Entropy of a five-state model with exclusions up to second neighbours on the square lattice

Each site of the infinite square lattice is in one of the states a, b, c, d, e. Horizontal, vertical and diagonal neighbours may not form the pairs ae, bd, cc, cd or ce, in either order. All allowed configurations have weight 1. Bound κ = lim Z^(1/N), where Z sums these weights on a rectangle of N sites with free boundaries. The entropy per site is ln κ.

Bounds are rounded outwards (lower ones down, upper ones up). Gaps and percentages come from the printed numbers.

Let λₙ and μₙ be the growth factors of Z per row on an open strip and on a cylinder, with rows of n sites. Building Z column by column instead uses a matrix S that is symmetric, because the weights are mirror symmetric. Rayleigh's principle for S, with half of a strip as trial vector, gives κ^(n−m) ≥ λₙ/λₘ for odd m < n, and tr Sⁿ gives κⁿ ≤ μₙ for even n (Calkin–Wilf).

Each growth factor is the top eigenvalue of a transfer matrix T. Rows equivalent under spatial symmetry or exchanging a with b and d with e form one class, as do those joined by a slash, which continue alike. Entry (i, j) sums the weights of all rows of class j that can follow one of class i. Rows that are forbidden, or that nothing can follow, are left out.

Strip of 1, on a, c, d: T = [2 1 1; 2 0 0; 1 0 2] has the characteristic factor x³ − 4x² + x + 4, so λ₁ ≈ 3.3429.
Strip of 2, on aa, ab, ac, ad, dd, de: T = [2 2 4 2 1 0; 2 2 4 0 0 0; 2 2 0 0 0 0; 1 0 0 2 1 0; 1 0 0 2 2 2; 0 0 0 0 2 2] maps (31, 27, 17, 9, 12, 5) to (214, 184, 116, 61, 83, 34), so 61/9 ≤ λ₂ ≤ 83/12. Numerically, λ₂ ≈ 6.8529. Closing it changes nothing, so μ₂ = λ₂.
Strip of 3, on aaa, aab, aac, aad, aba, abc, abe, aca/acb/cac, ada/dad, add, ade, cad, ddd, dde, ded: T = [2 4 4 2 2 4 2 6 2 2 0 2 1 0 0; 2 4 4 1 2 4 1 6 0 0 0 1 0 0 0; 2 4 2 1 2 2 1 0 0 0 0 0 0 0 0; 1 1 1 2 0 0 1 0 2 2 0 1 1 0 0; 2 4 4 0 2 4 0 6 0 0 0 0 0 0 0; 2 4 2 0 2 2 0 0 0 0 0 0 0 0 0; 1 1 1 1 0 0 1 0 0 0 0 1 0 0 0; 2 4 0 0 2 0 0 0 0 0 0 0 0 0 0; 1 0 0 2 0 0 0 0 2 2 0 0 1 0 0; 1 0 0 2 0 0 0 0 2 2 1 0 1 1 0; 0 0 0 0 0 0 0 0 0 1 1 0 1 1 0; 1 1 0 1 0 0 1 0 0 0 0 0 0 0 0; 1 0 0 2 0 0 0 0 2 2 2 0 2 4 2; 0 0 0 0 0 0 0 0 0 1 1 0 2 4 2; 0 0 0 0 0 0 0 0 0 0 0 0 2 4 2], so λ₃ ≈ 16.788.
Cylinder of 3, on aaa, aab, aac/abc, aad/add, ddd, dde: T = [2 6 12 6 1 0; 2 6 12 0 0 0; 2 6 0 0 0 0; 1 0 0 6 1 0; 1 0 0 6 2 6; 0 0 0 0 2 6] maps (281, 263, 145, 37, 44, 10) to (4146, 3880, 2140, 547, 651, 148), so 3880/263 ≤ μ₃ ≤ 148/10. Numerically, μ₃ ≈ 14.756.
Cylinder of 4, on aaaa, aaab, aaac, aaad, aabb/abab, aabc/abac, aadd/adad, abad, abed, acac/acbc, acad, addd, aded, dddd, ddde, ddee/dede: T = [2 8 8 4 6 24 6 4 0 8 4 4 0 1 0 0; 2 8 8 1 6 24 0 1 0 8 1 0 0 0 0 0; 2 8 2 1 6 6 0 1 0 0 0 0 0 0 0 0; 1 1 1 4 0 0 6 1 0 0 1 4 0 1 0 0; 2 8 8 0 6 24 0 0 0 8 0 0 0 0 0 0; 2 8 2 0 6 6 0 0 0 0 0 0 0 0 0 0; 1 0 0 4 0 0 6 0 0 0 0 4 0 1 0 0; 1 1 1 1 0 0 0 1 0 0 1 0 0 0 0 0; 0 0 0 0 0 0 0 0 1 0 0 0 0 0 0 0; 2 8 0 0 6 0 0 0 0 0 0 0 0 0 0 0; 1 1 0 1 0 0 0 1 0 0 0 0 0 0 0 0; 1 0 0 4 0 0 6 0 0 0 0 4 1 1 1 0; 0 0 0 0 0 0 0 0 0 0 0 1 1 1 1 0; 1 0 0 4 0 0 6 0 0 0 0 4 4 2 8 6; 0 0 0 0 0 0 0 0 0 0 0 1 1 2 8 6; 0 0 0 0 0 0 0 0 0 0 0 0 0 2 8 6], so μ₄ ≈ 37.279.

Each eigenvalue lies between a Rayleigh quotient and the largest ratio (Tv)ᵢ/vᵢ of a positive vector (Collatz–Wielandt), and what follows uses those enclosures unrounded, or the exact values. The table takes the best m, and gives the least gap so far in ln κ over the entropy, Δ ≈ 0.902 per site. The time at n = 5 includes finding μ₅.
n | m | κ ≥ | κ ≤ | gap/Δ | time
2 | 1 | 2.0499 | 2.6179 | 27% | <0.01 s
3 | 1 | 2.2409 | – | 17% | <0.01 s
4 | 3 | 2.4339 | 2.4710 | 1.7% | 0.01 s
5 | 3 | 2.4526 | – | 0.83% | 0.04 s
6 | 5 | 2.4608 | 2.4654 | 0.21% | 0.3 s
7 | 5 | 2.4635 | – | 0.085% | 0.4 s
8 | 7 | 2.46419 | 2.46490 | 0.032% | 12 s

Parity matters here: λ₅/λ₄ = 2.4715 exceeds κ and μ₃^(1/3) = 2.453 is below κ. The trial vector may also weight the states a, b, c, d, e along each side of the strip: (2, 2, 1, 0, 0) lifts √(λ₃/λ₁) from 2.2409 to 2.4614, and (5, 5, 3, 1, 1) lifts λ₄/λ₃ from 2.43391 to 2.46461.

Altogether 2.46461 ≤ κ ≤ 2.46490, so 0.90203 ≤ ln κ ≤ 0.90216. Averaging each interaction independently, like Pauling, gives κ ≈ 5 × (16/25)² × 256/625 = 0.83886, whose logarithm lies 119% of Δ below the lower bound.